Counting the vibrational levels of ³⁹K–⁴⁰Ar

Let ρ = r/(5.6 Å) > 0 be the scaled separation in ³⁹K–⁴⁰Ar, and u = 1/ρ. Without rotation, in cm⁻¹,

H = −B d²/dρ² + V, B = 0.02725, V = −80u⁶ + 32.5u⁸ + 20.2u¹⁰.

B belongs to the reduced mass 19.73 daltons. V was fitted to counterpoise-corrected CCSD(T) energies in a diffuse triple-zeta basis from 4.8 to 12.4 Å (rms error 6% of the depth), so its coefficients are not the true long-range constants. The rounded numbers define H, whose continuum starts at 0.

Bound the number N of negative eigenvalues, and the scattering length of this model. All claims are about this model, not about experiment.

Bounds on the scattering length, and figures marked "at least" or "at most", are rounded outwards (lower ones down, upper ones up).

The substitution ψ(ρ) = ρφ(u) turns ⟨H⟩/B into ∫(φ′² + qφ²)du, where bound states have φ(0) = 0, and

q = V/(Bu⁴) ≈ −2936u² + 1193u⁴ + 741.3u⁶.

The long tail is now a finite well, since q ≥ 0 beyond u ≈ 1.15847. Bargmann's bound is the integral of u|q| over that well, about 1321.93 − 480.49 − 300.6 = 540.84, so N ≤ 540.

The curve Au¹⁰ − Cu⁶ is solvable at zero energy, by u·exp(−√(A/B)u⁴/4) times Laguerre polynomials, and gains a level each time C/√(AB) passes 5, 13, 21, …. It lies under V for A = 20 and C = 80, as 32.5u² + 0.2u⁴ ≥ 0. Then C/√(AB) = 108.37, so N ≤ 13.

By Sturm's oscillation theorem, N is the number of nodes of the solution of φ″ = qφ that decays into the repulsive wall; it need not vanish at u = 0. Enclose q between staircases and integrate from a point beyond which q ≥ 0. The higher staircase, started with φ = 0, raises H and can only lose nodes. The lower one, started with φ′ = 0, can only gain them. On 4 steps of 0.29, with the phase 0.29√(−q) of each step in units of π:

u | q at most | phase | nodes so far | q at least | phase | nodes so far
1.16 to 0.87 | 20 | – | 0 | −1220 | 3.22 | 3
0.87 to 0.58 | −820 | 2.64 | 3 | −1220 | 3.22 | 6
0.58 to 0.29 | −230 | 1.40 | 4 | −830 | 2.66 | 9
0.29 to 0 | 0 | – | 4 | −240 | 1.43 | 11

These staircases give 4 ≤ N ≤ 11. Once the two counts agree, no level crosses zero between the staircases, and the scattering length −5.6φ′(0)/φ(0) Å lies between theirs. Starting from u = 1.4:

steps | N | scattering length (Å) | time
16 | 7 to 9 | no bound | 20 ms
64 | 8 | [−366, 19] | 70 ms
256 | 8 | [−11, 7] | 10 ms
1024 | 8 | [−2.5, 1.4] | 50 ms
4096 | 8 | [−0.95, 0.02] | 200 ms
16384 | 8 | [−0.58, −0.33] | 800 ms
65536 | 8 | [−0.487, −0.426] | 3.3 s

So ³⁹K–⁴⁰Ar has exactly 8 vibrational levels in this model. Bargmann's integral is 67.6 times that, and the solvable curve has 5 too many. The semiclassical count, the integer part of ∫√(−q)du/π + 3/8 = 8.752, is right. Gribakin and Flambaum's estimate of the length is 19.7032(1 − tan 8.2524396π) = −0.304 Å, which is too high by at least 0.12 Å. Some other isotopes, with 65536 steps:

pair | B | semiclassical | N | scattering length (Å)
³⁹K–³⁶Ar | 0.02875 | 8.53 | 8 | [17.450, 17.479]
⁴¹K–³⁶Ar | 0.02807 | 8.63 | 8 | [11.038, 11.073]
³⁹K–³⁸Ar | 0.02795 | 8.65 | 8 | [9.722, 9.758]
⁴⁰K–³⁸Ar | 0.02761 | 8.70 | 8 | [5.446, 5.492]

Gaps and ratios use the printed bounds unless stated. Intermediate decimals and uncertified values are each rounded from full precision.